Ising model on the fcc lattice, with J₁, J₂, W and h

The infinite fcc lattice consists of the integer points (x, y, z) with x + y + z even, with metric R² = x² + y² + z². Each site has a spin σ = ±1, and H = Σ J σᵢσⱼ + Σ W σᵢσⱼσₖ − Σ h σᵢ, counting each pair once, with couplings labelled by symmetry class. W acts on every image of the right triangle (0,0,0), (2,0,0), (1,1,0) (12 per site).

class | R² | example | pairs per site
1 | 2 | (0,0,0) to (1,1,0) | 6
2 | 4 | (0,0,0) to (2,0,0) | 3

Bound the ground-state energy per site, E₀, for (J₁, J₂, W, h) = (4, 2, 1, 1), (4, −1, 1, 32), (3, 2, 1, 46), (3, −1, −1, 1) and (4, 2, −1, 1).

With spatial averages M = ⟨σ⟩, C = ⟨σᵢσⱼ⟩ and T = ⟨σᵢσⱼσₖ⟩, the energy per site is E = 6J₁C₁ + 3J₂C₂ + 12WT − hM. An inequality that holds in every state of a small cluster can be averaged over all the cluster's symmetry images. That makes it a linear constraint on these moments in any configuration, periodic or not. Below, a, b, c, … are the values on a cluster's sites, in order, and brackets give the classes of their pairs. Each step adds a constraint that the last optimum violates, and minimizes E again. The steps were picked from a wider search, with the final certificate known.

For (4, 2, 1, 1), E = −M + 24C₁ + 6C₂ + 12T. Term by term, E ≥ −43 at the moments (M, C₁, C₂, T) = (1, −1, −1, −1).
On the pair a (0,0,0), b (2,0,0) [in class 2], L₁ = ⟨(1−a)(1−b)⟩ = 1 − 2M + C₂ ≥ 0. It was −2 at the last optimum; now linear programming gives E ≥ −42 at (0, −1, −1, −1).
On the equilateral triangle a (0,0,0), b (1,1,0), c (1,0,1) [all pairs in class 1], ⟨(a+b+c)²⟩ = 3 + 6C₁ ≥ 1, as the sum is odd, so L₂ = 1 + 3C₁ ≥ 0. It was −2; now E ≥ −26 at (0, −1/3, −1, −1).
On (0,0,0), (2,0,0), (1,1,0) [ac, bc in class 1; ab in 2], (a+b+c)² ≥ 1 gives L₃ = 1 + 2C₁ + C₂ ≥ 0. It was −2/3; now E ≥ −67/3 at (1/3, −1/3, −1/3, −1).
On a (1,−1,0), b (0,0,0), c (2,0,0), d (1,1,0), e (1,0,1), add these lines, whose means follow the arrows:
  −(a + b + c + d) − 2e → −6M
  ae + be + ce + de → 4C₁
  −(ad + bc) → −2C₂
  3(ade + bce) + 2(abc + abd + acd + bcd) → 14T
Over 2⁵ states the least sum is −6, so L₄ = 3 − 3M + 2C₁ − C₂ + 7T ≥ 0. It was −16/3; now E ≥ −131/7 at (−1, −1/3, −1/3, −17/21).
On the regular octahedron a (1,0,−1), b (1,−1,0), c (0,0,0), d (2,0,0), e (1,1,0), f (1,0,1), add:
  2(ab + ac + ad + ae + bc + bd + bf + ce + cf + de + df + ef) → 24C₁
  2(af + be + cd) → 6C₂
  abe + abf + acd + acf + adf + aef + bcd + bce + bde + bef + cde + cdf → 12T
Over 2⁶ states the least sum is −6, so L₅ = 1 + 4C₁ + C₂ + 2T ≥ 0. It was −16/7; now E ≥ −20/3 at (2/3, −1/3, 1/3, 0).
On (0,0,0), (1,1,0) [in class 1], L₆ = ⟨(1−a)(1−b)⟩ = 1 − 2M + C₁ ≥ 0. It was −2/3; now E ≥ −58/9 at (4/9, −1/9, −1/9, −2/9).
On (0,0,0), (2,0,0), (1,1,0) [ac, bc in 1; ab in 2; abc in T], L₇ = ⟨(1−a)(1−b)(1−c)⟩ = 1 − 3M + 2C₁ + C₂ − T ≥ 0. It was −4/9; now E ≥ −19/3 at (1/3, −1/3, 5/9, −1/9).
The certificate is E + 19/3 = (1/12)L₄ + (35/6)L₅ + (1/4)L₇, in which no term is negative. From above, a search of periodic cells suggests σ = −1 only where 3x + 5y − z ≡ 0, 4 mod 12 (6-site cell). Per cell 18 of 36 and 12 of 18 pairs are antiparallel, and the moments are (1/3, 0, −1/3, −1/3), so E₀ = −19/3.
Relative to the ordering energy (a uniformly random configuration’s energy minus this one’s), 19/3, the gap went 579%, 563%, 311%, 253%, 195%, 5.3%, 1.8%, 0, and dropping one constraint reopens it to 4.2% (L₄), 195% (L₅) or 1.8% (L₇). The simpler choice of σ = −1 only where 2x + z ≡ 0, 1 mod 4 (4-site cell, chalcopyrite-like order) has moments (0, −1/3, 1/3, 0), so the certificate's nonzero terms are L₄ = 2 and L₇ = 2/3, and it lies (1/12)·2 + (1/4)·(2/3) = 1/3 above the lower bound.

For (4, −1, 1, 32), E = −32M + 24C₁ − 3C₂ + 12T. With L₁ to L₇, E ≥ −467/21 at (1/3, −1/3, 1, −1/21).
On (0,0,0), (2,0,0), (1,1,0) [ab in class 2; abc in T], ⟨(1−a)(1+b)(1−c) + (1+a)(1−b)(1−c)⟩ = 2 − 2M − 2C₂ + 2T, so L₈ = 1 − M − C₂ + T ≥ 0. It was −8/21; now E ≥ −65/3 at (1/3, −1/3, 5/9, −1/9).
On the regular tetrahedron a (0,0,0), b (1,1,0), c (1,0,1), d (0,1,1) [all pairs in class 1], ⟨(a+b+c+d−1)²⟩ = 5 − 8M + 12C₁ ≥ 1, so L₉ = 1 − 2M + 3C₁ ≥ 0. It was −2/3; now E ≥ −19 at (1/2, 0, 1/3, −1/6).
On the sites of L₅, add:
  −6(a + b + c + d + e + f) → −36M
  2(ab + ac + ad + ae + bc + bd + bf + ce + cf + de + df + ef) → 24C₁
  −4(af + be + cd) → −12C₂
  3(abe + abf + acd + acf + adf + aef + bcd + bce + bde + bef + cde + cdf) → 36T
Over 2⁶ states the least sum is −20, so L₁₀ = 5 − 9M + 6C₁ − 3C₂ + 9T ≥ 0. It was −2; now E ≥ −16 at (1/2, 0, 2/3, 1/6).
The certificate is E + 16 = (15/4)L₇ + (9/4)L₈ + (5/2)L₉ + (3/2)L₁₀. Take σ = −1 only where 2x + z ≡ 0 mod 4 (4-site cell, D0₂₂ order). Per cell 12 of 24 and 2 of 12 pairs are antiparallel, which matches the optimum, so E₀ = −16.
Relative to the ordering energy, 16, the gap went 39%, 35%, 19%, 0, and dropping one constraint reopens it to 4.2% (L₇), 10% (L₉) or 19% (L₁₀). Dropping just L₈ costs nothing. As C₂ = 2/3 + (1/4)L₇ − (5/4)L₈ − (1/2)L₉ + (1/6)L₁₀, any configuration within ε of E₀ has 2/3 − (5/9)ε ≤ C₂ ≤ 2/3 + (1/9)ε.

For (3, 2, 1, 46), E = −46M + 18C₁ + 6C₂ + 12T. With L₁ to L₁₀, E ≥ −68/3 at (2/3, 1/3, 1/3, 0).
The certificate is E + 68/3 = (17/2)L₁ + 4L₆ + (9/4)L₇ + (19/12)L₁₀. Take σ = −1 only where 3x + 5y − z ≡ 0 mod 12 (6-site cell). Per cell 12 of 36 and 6 of 18 pairs are antiparallel, which matches the optimum, so E₀ = −68/3.
Relative to the ordering energy, 68/3, dropping one constraint reopens the gap to 50% (L₁), 4.4% (L₇) or 11% (L₁₀). Dropping just L₆ costs nothing. For general couplings the multipliers are (6J₂ + 12W + h − 12J₁)/4 on L₁, h − 6J₁ − 6J₂ − 12W on L₆, (36J₁ + 18J₂ + 12W − 3h)/8 on L₇ and (12J₁ + 6J₂ + 36W − h)/24 on L₁₀. Varying h alone, the proof holds for 42 ≤ h ≤ 52. Below 42 the structure is beaten by σ = −1 only where 3x + 5y − z ≡ 0, 4 mod 12 (6-site cell), with moments (1/3, 0, −1/3, −1/3).

For (3, −1, −1, 1), E = −M + 18C₁ − 3C₂ − 12T. With L₁ to L₁₀, E ≥ −21 at (0, −1/3, 1, 1).
On the sites of L₈, ⟨(1−a)(1+b)(1+c) + (1+a)(1−b)(1+c)⟩ = 2 + 2M − 2C₂ − 2T, so L₁₁ = 1 + M − C₂ − T ≥ 0. It was −1; now E ≥ −50/3 at (−1/3, −1/3, −1/3, 1).
On the sites of L₉, ⟨(a+b+c+d+1)²⟩ = 5 + 8M + 12C₁ ≥ 1, so L₁₂ = 1 + 2M + 3C₁ ≥ 0. It was −2/3; now E ≥ −15 at (0, −1/3, 1/3, 2/3).
On a (0,0,0), b (2,0,0), c (1,1,0), d (0,2,0), e (1,0,1), f (0,1,1), g (0,0,2), add:
  −2a → −2M
  2(ce + cf + ef) + bc + be + cd + df + eg + fg → 12C₁
  −(abc + abe + acd + adf + aeg + afg) → −6T
Over 2⁷ states the least sum is −4, so L₁₃ = 2 − M + 6C₁ − 3T ≥ 0. It was −2; now E ≥ −19/2 at (1/2, 0, 1, 1/2).
The certificate is E + 19/2 = (3/8)L₆ + (3/16)L₇ + (51/16)L₁₁ + (23/8)L₁₃. Take σ = −1 only at (0,0,0), with periods (2,0,0), (0,2,0), (0,0,2) (4-site cell, L1₂ order). Per cell 12 of 24 and 0 of 12 pairs are antiparallel, which matches the optimum, so E₀ = −19/2.
Relative to the ordering energy, 19/2, the gap went 121%, 75%, 58%, 0, and dropping one constraint reopens it to 1.4% (L₇), 39% (L₁₁) or 58% (L₁₃). Dropping just L₆ costs nothing. The simpler choice of σ = −1 only where y ≡ 0 mod 2 (2-site cell, L1₀ order) has moments (0, −1/3, 1, 0), so the certificate's nonzero terms are L₆ = 2/3 and L₇ = 4/3, and it lies (3/8)·(2/3) + (3/16)·(4/3) = 1/2 above the lower bound.

For (4, 2, −1, 1), E = −M + 24C₁ + 6C₂ − 12T. With L₁ to L₁₃, E ≥ −79/5 at (−3/5, 1/15, −1, 1).
On the sites of L₄, add:
  −(a + b + c + d) → −4M
  2(ab + ac + ae + bd + be + cd + ce + de) → 16C₁
  2(ad + bc) → 4C₂
  −(abc + abd + acd + bcd) → −4T
Over 2⁵ states the least sum is −4, so L₁₄ = 1 − M + 4C₁ + C₂ − T ≥ 0. It was −2/15; now E ≥ −167/11 at (−7/11, 1/11, −1, 1).
On the sites of L₅, add:
  2(ab + ac + ad + ae + bc + bd + bf + ce + cf + de + df + ef) → 24C₁
  2(af + be + cd) → 6C₂
  −(abe + abf + acd + acf + adf + aef + bcd + bce + bde + bef + cde + cdf) → −12T
Over 2⁶ states the least sum is −6, so L₁₅ = 1 + 4C₁ + C₂ − 2T ≥ 0. It was −18/11; now E ≥ −31/5 at (1/5, −1/5, 1/5, 1/5).
On a (1,0,−1), b (0,1,−1), c (2,1,−1), d (1,2,−1), e (0,0,0), f (2,0,0), g (−1,1,0), k (1,1,0), l (0,2,0), m (2,2,0), o (1,0,1), p (0,1,1), r (2,1,1), s (1,2,1), add:
  −2(c + f + m + r) − 4(a + d + k + o + s) − 6(b + e + l + p) → −52M
  6(be + bl + ep + lp) + 4(ab + ae + ak + bd + dk + dl + eo + ko + ks + ls + op + ps) + 3(bg + bk + eg + ek + gl + gp + kl + kp) + 2(ac + af + cd + ck + dm + fk + fo + km + kr + ms + or + rs) → 120C₁
  4(bp + el) + 2(ad + ao + bc + ds + ef + lm + os + pr) → 24C₂
  −2(abc + abd + aef + aeo + bcd + bck + bkp + dlm + dls + efk + efo + ekl + klm + kpr + lms + opr + ops + prs) − 3(bel + bep + bgk + blp + egk + elp + gkl + gkp) → −60T
Over 2¹⁴ states the least sum is −32, so L₁₆ = 8 − 13M + 30C₁ + 6C₂ − 15T ≥ 0. It was −12/5; now E ≥ −67/11 at (1/11, −1/11, −5/11, 1/11).
On a cluster of 11 sites, optimized weights (not listed), checked on all 2¹¹ states, give L₁₇ = 12 − 17M + 36C₁ + 12C₂ − 23T ≥ 0. It was −4/11; now E ≥ −73/12 at (1/12, −1/9, −7/18, 1/12).
The certificate is E + 73/12 = (5/48)L₁₄ + (259/48)L₁₅ + (1/24)L₁₆ + (1/48)L₁₇. Take σ = −1 only at (1,0,−1), (0,1,−1), (0,0,0), (4,0,0), (1,1,0), (3,1,0), (1,3,0), (2,4,0), (1,−2,1), (0,−1,1), (−1,0,1), (3,0,1), (−2,1,1), (1,2,1), (3,2,1), (0,3,1), (2,0,2), (1,1,2), (0,2,2), (1,0,3), (2,1,3), (0,0,4), (0,2,4), (0,0,6), with periods (3,3,−2), (3,−2,3), (−2,3,3) (50-site cell). Per cell 168 of 300 and 108 of 150 pairs are antiparallel, and the moments are (1/25, −3/25, −11/25, 1/25), so −73/12 ≤ E₀ ≤ −151/25. The gap, (1/24)·(16/25) + (1/48)·(4/5) = 13/300, comes from L₁₆ = 16/25 and L₁₇ = 4/5. The search did not close it.
Relative to the ordering energy, 151/25, the gap went 162%, 151%, 2.6%, 0.84%, 0.72%, and dropping one constraint widens it to 0.84% (L₁₄), 90% (L₁₅), 2.1% (L₁₆) or 0.84% (L₁₇). The simpler choice of σ = −1 only where 2x + z ≡ 0, 1 mod 4 (4-site cell, chalcopyrite-like order) has moments (0, −1/3, 1/3, 0), so the certificate's nonzero term is L₁₇ = 4, and it lies (1/48)·4 = 1/12 above the lower bound.

The searches whose results were kept took 6 s.